Checking a proposed bound for a compass model on a graph of six sites and nine bonds

Each site has a spin ½ with Pauli matrices X, Y, Z, and a string is a product of these. A bound on the lowest eigenvalue E₀ is claimed by adding the numbered lines. Is the proof sound, and is the claim true?
  (a) H = −X₁X₂ − Z₁Z₃ − Y₂Y₃ − Z₂Z₄ − X₃X₄ − Z₃Z₅ − X₃X₆ − Y₄Y₆ − X₅X₆
    (1) −X₁X₂ ≥ −1
    (2) −Z₁Z₃ − Y₂Y₃ − X₃X₆ ≥ −√3, as these anticommute
    (3) −X₃X₄ − Z₂Z₄ − Y₄Y₆ ≥ −√3, as these anticommute
    (4) −Z₃Z₅ − X₅X₆ ≥ −√2, as these anticommute
    Claim: E₀ ≥ −1 − √2 − 2√3
  (b) H = 3Z₁Z₂ + X₁X₃ + Y₂Y₃ + X₂X₄ + Y₃Y₄ + Z₃Z₅ + X₃X₆ + Z₄Z₆ + 3Y₅Y₆
    (1) 3Z₁Z₂ + X₁X₃ + Y₂Y₃ ≥ −√11, as these anticommute
    (2) X₂X₄ + Y₃Y₄ + Z₄Z₆ ≥ −√3, as these anticommute
    (3) Z₃Z₅ + X₃X₆ + 3Y₅Y₆ ≥ −√11, as these anticommute
    Claim: E₀ ≥ −√3 − 2√11
  (c) H = −Z₁Z₂ − Y₁Y₃ − X₂X₃ − 3Y₂Y₄ − Z₃Z₄ − X₃X₅ − Y₃Y₆ − 3X₄X₆ − 3Z₅Z₆
    (1) −Z₁Z₂ − Y₁Y₃ ≥ −√2, as these anticommute
    (2) −X₂X₃ − Z₃Z₄ − 3Y₂Y₄ − 3X₄X₆ ≥ −2√5, as these anticommute
    (3) −X₃X₅ − 3Z₅Z₆ − Y₃Y₆ ≥ −√11, as these anticommute
    Claim: E₀ ≥ −√2 − 2√5 − √11

Proved bounds are rounded outwards (lower ones down, upper ones up). Percentages come from the rounded numbers as printed.

(a) Line by line:
(1) (−X₁X₂)² = 1, so the minimum is −1.
(2) (−Z₁Z₃ − Y₂Y₃ − X₃X₆)² = 3, so the minimum is −√3.
(3) (−X₃X₄ − Z₂Z₄ − Y₄Y₆)² = 3, so the minimum is −√3.
(4) (−Z₃Z₅ − X₅X₆)² = 2, so the minimum is −√2.
The left sides add up to H. So the proof is sound, and E₀ ≥ −1 − √2 − 2√3 ≥ −5.8784.

For an upper bound, start from the uniform mixture with X₁X₂ = X₃X₄ = X₃X₆ = X₅X₆ = 1. With c = cos θ and s = sin θ, U = exp(iθG/2) has U†PU = cP + i·sPG if P anticommutes with G. Apply U in turn for
  G = Z₂X₃Y₄, c₁ = 15/17, s₁ = 8/17
  G = Z₁Y₃X₆, c₂ = 12/13, s₂ = 5/13
  G = Z₃Y₅X₆, c₃ = 12/13, s₃ = 5/13
  G = Y₄X₅Z₆, c₄ = 24/25, s₄ = −7/25
Only products of the fixed strings have nonzero means in the starting state, so ⟨X₁X₂⟩ = c₁c₂ = 180/221, ⟨Z₁Z₃⟩ = s₂ = 5/13, ⟨Y₂Y₃⟩ = 0, ⟨Z₂Z₄⟩ = s₁c₄ = 192/425, ⟨X₃X₄⟩ = c₁c₂c₃c₄ = 10368/14365, ⟨Z₃Z₅⟩ = s₃c₄ = 24/65, ⟨X₃X₆⟩ = c₂c₃c₄ = 3456/4225, ⟨Y₄Y₆⟩ = −c₃s₄ = 84/325, ⟨X₅X₆⟩ = c₃c₄ = 288/325. This gives ⟨H⟩ = −180/221 − 5/13 − 192/425 − 10368/14365 − 24/65 − 3456/4225 − 84/325 − 288/325 ≤ −4.7044.

Hence −5.8784 ≤ E₀ ≤ −4.7044, a gap of 25% of the trial energy's depth below the spectrum's mean (at 0). Numerically (uncertified) E₀ ≈ −5.1900, so the lower bound has 59% of the slack.

(b) Line by line:
(1) (3Z₁Z₂ + X₁X₃ + Y₂Y₃)² = 11, so the minimum is −√11.
(2) (X₂X₄ + Y₃Y₄ + Z₄Z₆)² = 3, so the minimum is −√3.
(3) (Z₃Z₅ + X₃X₆ + 3Y₅Y₆)² = 11, so the minimum is −√11.
The left sides add up to H. So the proof is sound, and E₀ ≥ −√3 − 2√11 ≥ −8.3654.

For an upper bound, start from the uniform mixture with Z₁Z₂ = Y₃Y₄ = Y₅Y₆ = −1. Apply U in turn for
  G = Z₁X₂Y₃, c₁ = 24/25, s₁ = 7/25
  G = Z₄Y₅X₆, c₂ = 24/25, s₂ = −7/25
  G = Y₁Z₂X₃, c₃ = 24/25, s₃ = −7/25
  G = X₃Y₅Z₆, c₄ = 24/25, s₄ = 7/25
Then ⟨Z₁Z₂⟩ = −c₁c₃ = −576/625, ⟨X₁X₃⟩ = c₁s₃ = −168/625, ⟨Y₂Y₃⟩ = −s₁c₄ = −168/625, ⟨X₂X₄⟩ = ⟨Z₃Z₅⟩ = 0, ⟨Y₃Y₄⟩ = −c₂c₃c₄ = −13824/15625, ⟨X₃X₆⟩ = −c₂s₄ = −168/625, ⟨Z₄Z₆⟩ = s₂ = −7/25, ⟨Y₅Y₆⟩ = −c₂c₄ = −576/625. This gives ⟨H⟩ = 3·(−576/625) − 168/625 − 168/625 − 13824/15625 − 168/625 − 7/25 + 3·(−576/625) ≤ −7.5007.

Hence −8.3654 ≤ E₀ ≤ −7.5007, a gap of 12% of the trial energy's depth below the spectrum's mean (at 0). Numerically E₀ ≈ −8.1456, so the upper bound has 75% of the slack.

(c) Line by line:
(1) (−Z₁Z₂ − Y₁Y₃)² = 2, so the minimum is −√2.
(2) X₂X₃ and X₄X₆ commute, and leave the cross term 2(−X₂X₃)(−3X₄X₆) = 6X₂X₃X₄X₆. The square is 20 + 6X₂X₃X₄X₆, so the minimum is −√26, not −2√5.
(3) (−X₃X₅ − 3Z₅Z₆ − Y₃Y₆)² = 11, so the minimum is −√11.
The left sides add up to H. With line (2) corrected, the argument proves only E₀ ≥ −√2 − √26 − √11 = −√2 − √11 − √26 ≥ −9.8299, against the claimed −√2 − 2√5 − √11 ≈ −9.2030.

For an upper bound, take these blocks side by side (unnormalized, with Z = 1 on ↑):
  5|↑↑↑⟩ + (−1 + 4i)|↑↑↓⟩ − 3i|↑↓↑⟩ + (4 + i)|↑↓↓⟩ + 4i|↓↑↑⟩ + (−3 − i)|↓↑↓⟩ + 4|↓↓↑⟩ + (−1 + 5i)|↓↓↓⟩ on sites 1, 2 and 3, with ⟨Y₂⟩ = −16/17, ⟨X₃⟩ = −4/17, ⟨Y₃⟩ = 16/17, ⟨Z₃⟩ = −1/34, ⟨Y₁Y₃⟩ = 31/34, ⟨Z₁Z₂⟩ = ⟨X₂X₃⟩ = 4/17
  5|↑↑↑⟩ − 2|↑↓↑⟩ − 4i|↑↓↓⟩ − 4i|↓↑↑⟩ + 2|↓↑↓⟩ − 5|↓↓↓⟩ on sites 4, 5 and 6, with ⟨Y₄⟩ = −8/9, ⟨Z₄⟩ = 0, ⟨X₅⟩ = −4/9, ⟨Y₆⟩ = 16/45, ⟨X₄X₆⟩ = 4/9, ⟨Z₅Z₆⟩ = 37/45
A term's mean is the product of its parts' means in the blocks. This gives ⟨H⟩ = −4/17 − 31/34 − 4/17 − 3·(−16/17)·(−8/9) − (−4/17)·(−4/9) − (16/17)·(16/45) − 3·(4/9) − 3·(37/45) = −4147/510 ≤ −8.1313. That does not contradict the claim.

On any set of mutually anticommuting strings P, Σ⟨P⟩² ≤ 1, because the operator Σ⟨P⟩P has the mean Σ⟨P⟩² and squares to that same number. These inequalities can be added with weights. The weighted sets
  3 × {Z₁Z₂, Y₁Y₃, X₂X₃}
  2 × {Z₁Z₂, X₂X₃, Y₂Y₄}
  7 × {Y₂Y₄, Z₃Z₄, X₄X₆}
  4 × {X₃X₅, Y₃Y₆, Z₅Z₆}
  5 × {Y₃Y₆, X₄X₆, Z₅Z₆}
add up to 5⟨Z₁Z₂⟩² + 3⟨Y₁Y₃⟩² + 5⟨X₂X₃⟩² + 9⟨Y₂Y₄⟩² + 7⟨Z₃Z₄⟩² + 4⟨X₃X₅⟩² + 9⟨Y₃Y₆⟩² + 12⟨X₄X₆⟩² + 9⟨Z₅Z₆⟩² ≤ 21. By Cauchy–Schwarz, with each squared coupling divided by its coefficient in that sum,
  ⟨H⟩² ≤ 21·(1/5 + 1/3 + 1/5 + 9/9 + 1/7 + 1/4 + 1/9 + 9/12 + 9/9) = 1256/15,
so E₀ ≥ −9.1506. The claim is true, though its proof was not sound.

Hence −9.1506 ≤ E₀ ≤ −8.1313, a gap of 13% of the trial energy's depth below the spectrum's mean (at 0). Numerically E₀ ≈ −8.8119, so the upper bound has 67% of the slack.